Six spin-½ electrons on Haldane's sphere at 2l = 15 with V₀, V₁ and V₂ repulsion, total spin 0

N = 6 spin-½ electrons share the 16 orbitals of one Landau level on a sphere, a finite shell with l = 15/2. That is the value 2l = 3 N − 3 of Laughlin's ν = 1/3 state. With n_m the number of pairs of angular momentum 2l − m (spin triplets for odd m, singlets otherwise), and Haldane's pseudopotentials V_m as coefficients,
H = n₀ + 0.5 n₁ + 0.25 n₂.
Bound the lowest energy E with total spin S = 0.

After allowing for any numerical error, bounds are rounded outwards (lower ones down, upper ones up). Gaps come from the printed numbers.

The 16 numbers n_m ≥ 0 sum to 15, of which S(S + 1)/2 + 3N(N − 2)/8 = 9 are triplets. Spread evenly over the pair states they give 2.753, the mean energy of all 95,200 states with S = S_z = 0. The best S = 0 vector in 11,588 occupation states (1 s) gives E ≤ 0.207. Gaps to the upper bound are given as shares of the 2.546 gained below that mean.

Minimizing ⟨H⟩ over mean n_m, under conditions that every state obeys, bounds E from below. The rank-k density multipole has the square G_k = 6 + 2 Σ R_k(m) n_m ≥ 0, where the 6j symbol in R_k(m) = 16(−1)^m{15/2 15/2 15−m; 15/2 15/2 k} makes it a polynomial in x = (15 − m)(16 − m)/127.5 − 1: R₁ = x, R₂ = (255 x² + 2 x − 85)/168. The spin density gives G′_k = 18 + 2 (Σ_triplet − 3 Σ_singlet) R_k n_m ≥ 0.
The G_k with k ≤ 8 leave the bound at the trivial 0. So does the full linear program (0.1 s), which leaves a gap of 8.1%.

For cubic O, O†O + OO† has no three-body part, so it constrains the n_m too. Its positivity for O = a†a†a† (T1: 40 blocks up to 5×5, 90 ms) leaves the bound as it is. Adding O = a†a†a (T2: 45 blocks up to 16×16, 0.2 s) leaves the bound as it is. In all, 0.000 ≤ E ≤ 0.207. The lower bound doesn't even rule out a zero-energy state.

The mean n_m for m ≤ 9 at each optimum, and the structure factor from all the unrounded n_m (uncertified):
m | x | spread evenly | linear program | best trial
0 | 0.88 | 1.37 | 0 | 0.0001
1 | 0.65 | 2.18 | 0 | 0.05
2 | 0.43 | 1.19 | 0 | 0.73
3 | 0.22 | 1.88 | 7.16 | 4.49
4 | 0.04 | 1.01 | 0.71 | 1.46
5 | −0.14 | 1.58 | 1.29 | 1.99
6 | −0.29 | 0.84 | 0 | 1.00
7 | −0.44 | 1.28 | 0 | 1.01
8 | −0.56 | 0.66 | 2.59 | 0.86
9 | −0.67 | 0.98 | 0 | 0.75
G_k/6 for k = 1, …, 12, linear program: 0, 0.46, 0, 1.68, 1.71, 1.33, 0.40, 0, 0.79, 0.43, 0.29, 1.59.
Best trial: 0.03, 0.14, 0.62, 1.45, 1.45, 1.06, 0.77, 0.68, 0.68, 0.76, 0.86, 0.92.

The same conditions, spin by spin, give only E ≥ 0, and the upper bounds are 0.207 at S = 0, 0.156 at S = 1, 0.089 at S = 2 and 0.001 at S = 3.
No spin is excluded for the ground state. A Zeeman term −B S_z forces S = 3 when B > 0.001.